Certifying the spin gap of a complete bipartite graph of 3 and 4 sites in the Hubbard model

The seven sites have one orbital each, and the 12 bonds are 3–4, 1–4, 1–5, 1–6, 1–7, 2–4, 2–5, 2–6, 2–7, 3–5, 3–6 and 3–7. The Hamiltonian is H = −t Σ hᵢⱼ + U Σ nᵢ↑nᵢ↓, where hᵢⱼ = Σσ (c†ᵢσ cⱼσ + h.c.) hops along a bond. Here t = 1 and U = 1, so energies are in units of t.

For seven electrons in this finite lattice model, E(S) is the lowest energy with total spin S. Which spin lies lowest, and by how much?

Bounds are rounded outwards (lower ones down, upper ones up, after a tiny safety margin that can shift even round values). Gaps and ratios come from the rounded numbers.

The one-electron levels are ±3.464 and 0 (five times), so seven free electrons leave an open shell, with five in the five orbitals at 0. Sites 4, 5, 6 and 7 form one sublattice, against three in the other, so Lieb's theorem gives S = 1/2, but not the size of the gap.

S | multiplets | free electrons | E(S) ≤ (numerical eigenvector)
1/2 | 784 | −6.93 | −6.1360
3/2 | 392 | −6.93 | −6.1197
5/2 | 48 | −6.93 | −6.0921
7/2 | 1 | 0.00 | 0.0001

The trial states suggest Δ = E(3/2) − E(1/2) ≈ 0.0163, but a positive lower bound on Δ needs a lower bound on E(3/2) above −6.1360. We minimize ⟨H⟩ over moments for which ⟨A†B⟩ is a positive semidefinite matrix, and verify the dual solution in interval arithmetic. The sector enters as ⟨A†Z⟩ = 0 for Z = Σnᵢ − 7 and the total Sᶻ − S and S⁺, which annihilate a multiplet's top state. Moments are averaged over particle–hole conjugation and the 144 permutations of the sites that preserve H. Rung 0 draws A and B from 1, cᵢσ, nᵢ, nᵢ↑nᵢ↓, cᵢ↑cᵢ↓ and the spins Sᵢ, and each later rung adds a family, all together with adjoints, spin-rotated images and i ↔ j.

rung | added | moments | seconds | E(1/2) ≥ | E(3/2) ≥ | Δ ≥ | Δ ≤
0 | – | 26 and 26 | 0.08 | −6.9283 | −6.9283 | −0.7923 | 0.8086
1 | nᵢ↓cᵢ↑ on the 7 sites | 33 and 33 | 0.08 | −6.4416 | −6.4019 | −0.2659 | 0.3219
2 | Sᶻᵢcⱼ↑ + S⁻ᵢcⱼ↓ on the 12 bonds | 52 and 52 | 0.1 | −6.1640 | −6.1564 | −0.0204 | 0.0443
3 | Sᶻᵢcₖ↑ + S⁻ᵢcₖ↓ on the 9 pairs i, k two bonds apart | 74 and 74 | 0.1 | −6.1567 | −6.1450 | −0.0090 | 0.0370
4 | c†ᵢσ cⱼσ′ and cᵢσ cⱼσ′ on the 12 bonds | 88 and 88 | 0.3 | −6.1566 | −6.1430 | −0.0070 | 0.0369
5 | c†ⱼ↓cᵢ↑cᵢ↓ on the 12 bonds | 109 and 109 | 0.3 | −6.1550 | −6.1380 | −0.0020 | 0.0353
6 | nᵢcⱼ↑ on the 12 bonds | 132 and 132 | 0.4 | −6.1536 | −6.1368 | −0.0008 | 0.0339

No rung proves Δ > 0: the last leaves 0.0171 between the bounds on E(3/2), which is 1.0 times the expected gap. Here the sectors are small enough for verified Cholesky factorizations of H − E. With the numerical eigenvectors they give −6.1361 ≤ E(1/2) ≤ −6.1360 and −6.1198 ≤ E(3/2) ≤ −6.1197, so 0.0162 ≤ Δ ≤ 0.0164. They also give E(S) ≥ −6.0922 for every remaining spin, so the ground state is a doublet. The differences of each rung's two lower bounds, 0.0397, 0.0076, 0.0117, 0.0136, 0.0170 and 0.0168 from rung 1 on, are only estimates. At rung 6, a rotation-invariant mixture with only ⟨S²⟩ ≥ 15/4 has 59 moments and gives E(3/2) ≥ −6.1462, a loss of 0.0094. Keeping Sᶻ = 3/2 but dropping the condition on S⁺ gives −6.1369, a loss of 0.0001.

Some uncertified moments at rung 6, beside the symmetry-averaged trial states', are:

moment | S = 1/2, optimum | S = 1/2, trial | S = 3/2, optimum | S = 3/2, trial
⟨Sᶻ₁⟩ | −0.108 | −0.119 | 0.137 | 0.130
⟨Sᶻ₄⟩ | 0.206 | 0.214 | 0.272 | 0.278
⟨h₁₄⟩ | 0.573 | 0.572 | 0.574 | 0.574
electrons per orbital at −3.464 | 1.992 | 1.991 | 1.994 | 1.994
electrons per orbital at 0.000 | 1.000 | 1.000 | 1.000 | 1.000
electrons per orbital at 3.464 | 0.008 | 0.009 | 0.006 | 0.006

For other values of U the first rungs give these lower bounds on Δ.

U | E(1/2) ≤ | E(3/2) ≤ | difference | rung 1 | rung 2 | rung 3 | rung 4 | rung 5 | rung 6
−8 | −28.131 | −21.642 | 6.489 | 5.895 | 5.994 | 6.106 | 6.113 | 6.263 | 6.413
−2 | −11.771 | −10.343 | 1.428 | 1.054 | 1.103 | 1.166 | 1.167 | 1.277 | 1.365
2 | −5.457 | −5.400 | 0.057 | −0.447 | −0.013 | 0.012 | 0.020 | 0.023 | 0.026
4 | −4.380 | −4.215 | 0.165 | −0.596 | 0.041 | 0.095 | 0.112 | 0.117 | 0.123
8 | −3.005 | −2.707 | 0.298 | −0.494 | 0.135 | 0.227 | 0.261 | 0.266 | 0.272
16 | −1.748 | −1.466 | 0.282 | −0.204 | 0.148 | 0.244 | 0.271 | 0.273 | 0.274